Ising model on the hyperoctagon lattice, with J₁, J₂, J₃ and h

The infinite hyperoctagon lattice has sites (1,0,−1), (0,0,0), (−1,1,0), (0,−1,1), repeated with periods (2,2,2), (2,−2,2) and (−2,2,2), with metric R² = x² + y² + z². Each site has a spin σ = ±1, and H = Σ J σᵢσⱼ − Σ h σᵢ, counting each pair once, with couplings labelled by symmetry class.

class | R² | example | pairs per site
1 | 2 | (0,0,0) to (−1,1,0) | 3/2
2 | 6 | (2,1,−1) to (0,0,0) | 3
3 | 10 | (0,0,0) to (3,1,0) | 3

Bound the ground-state energy per site, E₀, for (J₁, J₂, J₃, h) = (8, 1, −1, 1), (5, 1, −2, 7), (8, 6, 8, 1) and (6, 1, −1, 5).

With spatial averages M = ⟨σ⟩ and C = ⟨σᵢσⱼ⟩, the energy per site is E = (3/2)J₁C₁ + 3J₂C₂ + 3J₃C₃ − hM. An inequality that holds in every state of a small cluster can be averaged over all the cluster's symmetry images. That makes it a linear constraint on these moments in any configuration, periodic or not. Below, a, b, c, … are the values on a cluster's sites, in order, and brackets give the classes of their pairs. Each step adds a constraint that the last optimum violates, and minimizes E again. The steps were picked from a wider search, with the final certificate known.

For (8, 1, −1, 1), E = −M + 12C₁ + 3C₂ − 3C₃. Term by term, E ≥ −19 at the moments (M, C₁, C₂, C₃) = (1, −1, −1, 1).
On the pair a (0,0,0), b (−1,1,0) [in class 1], L₁ = ⟨(1−a)(1−b)⟩ = 1 − 2M + C₁ ≥ 0. It was −2 at the last optimum; now linear programming gives E ≥ −18 at (0, −1, −1, 1).
On the triangle a (1,0,−1), b (0,0,0), c (−1,1,0) [ab, bc in class 1; ac in 2], ⟨(a+b+c)²⟩ = 3 + 4C₁ + 2C₂ ≥ 1, as the sum is odd, so L₂ = 1 + 2C₁ + C₂ ≥ 0. It was −2; now E ≥ −12 at (0, −1, 1, 1).
On (1,0,−1), (0,0,0), (3,1,0) [ab in 1; ac in 2; bc in 3], (a+b−c)² ≥ 1 gives L₃ = 1 + C₁ − C₂ − C₃ ≥ 0. It was −2; now E ≥ −25/3 at (1/3, −1/3, −1/3, 1).
On the tetrahedron a (0,3,1), b (0,0,0), c (3,1,0), d (3,2,1) [cd in 1; ab, bc, da in 3], one of a = b, b = c, c ≠ d, d = a must fail. Their failure rates obey 3(1 − C₃)/2 + (1 + C₁)/2 ≥ 1, or L₄ = 2 + C₁ − 3C₃ ≥ 0. It was −4/3; now E ≥ −31/4 at (1/4, −1/2, 0, 1/2).
On the centred triangle a (1,0,−1), b (0,0,0), c (−1,1,0), d (0,−1,1) [ab, bc, bd in 1; ac, ad, cd in 2], ⟨(a+b+c+d−1)²⟩ = 5 − 8M + 6C₁ + 6C₂ ≥ 1, so L₅ = 2 − 4M + 3C₁ + 3C₂ ≥ 0. It was −1/2; now E ≥ −61/8 at (1/8, −1/2, 0, 1/2).
On a (2,1,−1), b (0,0,0), c (−1,1,0), d (3,1,0), e (−1,2,1), f (3,2,1), g (0,3,1), k (2,2,2), add these lines, whose means follow the arrows:
  −(c + d + e + f) → −4M
  ad + bc + ce + df + eg + fk → 6C₁
  −(ab + gk) → −2C₂
  −(ac + ak + bd + bg + ek + fg) → −6C₃
Over 2⁸ states the least sum is −6, so L₆ = 3 − 2M + 3C₁ − C₂ − 3C₃ ≥ 0. It was −1/4; now E ≥ −15/2 at (0, −1/2, 0, 1/2).
The certificate is E + 15/2 = (37/8)L₂ + (9/8)L₃ + (1/8)L₄ + (1/2)L₆, in which no term is negative. From above, a search of periodic cells suggests σ = −1 only at (2,1,−1), (0,0,0), (3,1,0), (0,−1,1), (−1,2,1), (2,2,2), (1,3,2), (1,0,3), with periods (4,4,0), (4,0,4), (0,4,4) (16-site cell). Per cell 18 of 24, 24 of 48 and 12 of 48 pairs are antiparallel, which matches the optimum, so E₀ = −15/2.
Relative to the ordering energy (a uniformly random configuration’s energy minus this one’s), 15/2, the gap went 153%, 140%, 60%, 11%, 3.3%, 1.7%, 0, and dropping one constraint reopens it to 100% (L₂), 20% (L₃), 2.2% (L₄) or 1.7% (L₆). For general couplings the multipliers are (9J₁ + 12J₂ + 6J₃ − 4h)/16 on L₂, (9J₁ − 36J₂ + 6J₃ − 12h)/16 on L₃, (12J₂ − 3J₁ − 18J₃ − 4h)/16 on L₄ and h/2 on L₆. Varying J₂ alone, the proof holds for 5/6 ≤ J₂ ≤ 3/2.

For (5, 1, −2, 7), E = −7M + (15/2)C₁ + 3C₂ − 6C₃. With L₁ to L₆, E ≥ −15/2 at (1/2, 0, 0, 2/3).
The certificate is E + 15/2 = (1/4)L₁ + (5/4)L₄ + (5/4)L₅ + (3/4)L₆. Take σ = −1 only at (3,1,0), (0,−1,1), (−1,2,1), with periods (2,2,2), (4,0,−4), (0,4,−4) (12-site cell). Per cell 9 of 18, 18 of 36 and 6 of 36 pairs are antiparallel, which matches the optimum, so E₀ = −15/2.
Relative to the ordering energy, 15/2, dropping one constraint reopens the gap to 1.5% (L₁), 17% (L₄), 40% (L₅) or 4.4% (L₆). The simpler choice of σ = −1 only where x + y ≡ 3 mod 4 (4-site cell) has moments (1/2, 0, 0, 0), so the certificate's nonzero terms are L₄ = 2 and L₆ = 2, and it lies (5/4)·2 + (3/4)·2 = 4 above the lower bound.

For (8, 6, 8, 1), E = −M + 12C₁ + 18C₂ + 24C₃. With L₁ to L₆, E ≥ −167/4 at (−1/4, 0, −1, −1).
On the sites of L₃, (a+b+c)² ≥ 1 gives L₇ = 1 + C₁ + C₂ + C₃ ≥ 0. It was −1; now E ≥ −61/2 at (1/2, 1, −1, −1).
On (0,0,0), (3,1,0) [in class 3], L₈ = ⟨(1−a)(1−b)⟩ = 1 − 2M + C₃ ≥ 0. It was −1; now E ≥ −30 at (0, 1, −1, −1).
On (1,0,−1), (−1,1,0), (0,−1,1) [all pairs in class 2], (a+b+c)² ≥ 1 gives L₉ = 1 + 3C₂ ≥ 0. It was −2; now E ≥ −26 at (0, 1/3, −1/3, −1).
On the tetrahedron a (3,2,1), b (3,1,0), c (0,0,0), d (0,3,1) [ab in 1; bc, cd, da in 3], one of a = b, b ≠ c, c ≠ d, d ≠ a must fail. Their failure rates obey (1 − C₁)/2 + 3(1 + C₃)/2 ≥ 1, or L₁₀ = 2 − C₁ + 3C₃ ≥ 0. It was −4/3; now E ≥ −133/6 at (1/6, 0, −1/3, −2/3).
On a (1,0,−1), b (2,1,−1), c (0,0,0), d (−1,1,0), e (0,−1,1), f (−1,2,1), g (1,−1,2), k (2,2,2), add:
  −(a + b + c + d + e + f + g + k) → −8M
  2(ac + cd + ce) + ab + df + eg → 9C₁
  2(ad + ae + de) + bc + cf + cg → 9C₂
  2(ag + bd + ef) + bk + fk + gk → 9C₃
Over 2⁸ states the least sum is −9, so L₁₁ = 9 − 8M + 9C₁ + 9C₂ + 9C₃ ≥ 0. It was −4/3; now E ≥ −22 at (0, 0, −1/3, −2/3).
On (0,0,0), (3,1,0), (0,3,1) [ab, ac in 3; bc in a further class 5, with R² = 14], (a+b+c)² ≥ 1 gives 1 + 2C₃ + C₅ ≥ 0. On (1,3,−2), (0,0,0), (3,1,0) [bc in 3; ac in a further class 4, with R² = 12; ab in 5], (b+c−a)² ≥ 1 gives 1 + C₃ − C₄ − C₅ ≥ 0. On a (1,0,−1), b (−2,1,−1), c (0,0,0), d (0,−1,1), e (−1,2,1) [ac, cd in 1; ad, bc, be, ce in 2; ab, de in 3; ae, bd in 4], ⟨(a+b+c+d+e)²⟩ = 5 + 4C₁ + 8C₂ + 4C₃ + 4C₄ ≥ 1, so 1 + C₁ + 2C₂ + C₃ + C₄ ≥ 0. Adding these three cancels C₄ and C₅ and leaves L₁₂ = 3 + C₁ + 2C₂ + 4C₃ ≥ 0. It was −1/3; now E ≥ −62/3 at (0, −1/9, −1/3, −5/9).
The certificate is E + 62/3 = (55/8)L₇ + (2/3)L₉ + (1/8)L₁₁ + 4L₁₂. Take σ = −1 only where 3x + 2z ≡ 0, 1, 2, 3, 5, 10 mod 12 (24-site cell). Per cell 20 of 36, 48 of 72 and 56 of 72 pairs are antiparallel, which matches the optimum, so E₀ = −62/3.
Relative to the ordering energy, 62/3, the gap went 102%, 48%, 45%, 26%, 7.3%, 6.5%, 0, and dropping one constraint reopens it to 5.5% (L₇), 6.5% (L₉), 0.81% (L₁₁) or 6.5% (L₁₂). As C₃ = −5/9 − (1/3)L₇ − (1/9)L₉ + (1/3)L₁₂, any configuration within ε of E₀ has −5/9 − (1/6)ε ≤ C₃ ≤ −5/9 + (1/12)ε.

For (6, 1, −1, 5), E = −5M + 9C₁ + 3C₂ − 3C₃. With L₁ to L₁₂, E ≥ −32/5 at (1/5, −3/5, 1/5, 1/5).
On a (1,0,−1), b (2,1,−1), c (0,0,0), d (−1,1,0), e (3,1,0), f (0,−1,1), g (−1,2,1), k (3,2,1), l (0,3,1), m (1,−1,2), o (2,2,2), p (1,3,2), r (1,0,3), s (2,1,3), add:
  c + o − 4(a + d + f + k + p + s) − 5(b + e + g + l + m + r) → −52M
  7(ac + cd + cf + ko + op + os) + 5(ab + dg + ek + fm + lp + rs) + 4(be + gl + mr) → 84C₁
  3(ad + af + df + kp + ks + ps) + ae + bc + bk + cg + cm + dl + eo + fr + gp + lo + ms + or → 30C₂
  −4(bo + ce + cl + cr + go + mo) → −24C₃
  bg + bm + el + er + gm + lr − (ao + ck + cp + cs + do + fo) → 0, in class 5
Over 2¹⁴ states the least sum is −58, so L₁₃ = 29 − 26M + 42C₁ + 15C₂ − 12C₃ ≥ 0. It was −4/5; now E ≥ −70/11 at (1/11, −5/11, −1/11, 17/33).
On the sites of L₁₃, add:
  −(a + b + d + e + f + g + k + l + m + p + r + s) → −12M
  2(ab + be + dg + ek + fm + gl + lp + mr + rs) + ac + cd + cf + ko + op + os → 24C₁
  ae + bk + dl + fr + gp + ms → 6C₂
  −(am + bd + bo + ce + cl + cr + es + fg + go + kl + mo + pr) → −12C₃
Over 2¹⁴ states the least sum is −18, so L₁₄ = 3 − 2M + 4C₁ + C₂ − 2C₃ ≥ 0. It was −4/33; now E ≥ −44/7 at (1/7, −4/7, 1/7, 2/7).
The certificate is E + 44/7 = (3/14)L₂ + (1/7)L₁₃ + (9/14)L₁₄. Take σ = −1 only at (0,4,−4), (0,−1,−3), (−1,2,−3), (1,−1,−2), (2,2,−2), (1,4,−1), (0,0,0), (3,1,0), (0,−1,1), (−1,2,1), (1,3,2), (1,0,3), (−2,1,3), (0,0,4), (3,1,4), (0,3,5), (1,−1,6), (2,2,6), (1,0,7), (−2,1,7), with periods (4,4,0), (4,−4,0), (0,0,12) (48-site cell). Per cell 52 of 72, 72 of 144 and 40 of 144 pairs are antiparallel, and the moments are (1/6, −4/9, 0, 4/9), so −44/7 ≤ E₀ ≤ −37/6. The gap, (3/14)·(1/9) + (1/7)·(2/3) = 5/42, comes from L₂ = 1/9 and L₁₃ = 2/3. The search did not close it.
Relative to the ordering energy, 37/6, the gap went 3.8%, 3.2%, 1.9%, and dropping one constraint widens it to 5.4% (L₂), 3.8% (L₁₃) or 3.2% (L₁₄). The simpler choice of σ = −1 only at (2,1,−1), (0,0,0), (3,1,0), (0,−1,1), (−1,2,1), (2,2,2), (1,3,2), (1,0,3), with periods (4,4,0), (4,0,4), (0,4,4) (16-site cell) has moments (0, −1/2, 0, 1/2), so the certificate's nonzero term is L₁₃ = 2, and it lies (1/7)·2 = 2/7 above the lower bound.

The searches whose results were kept took 2 s.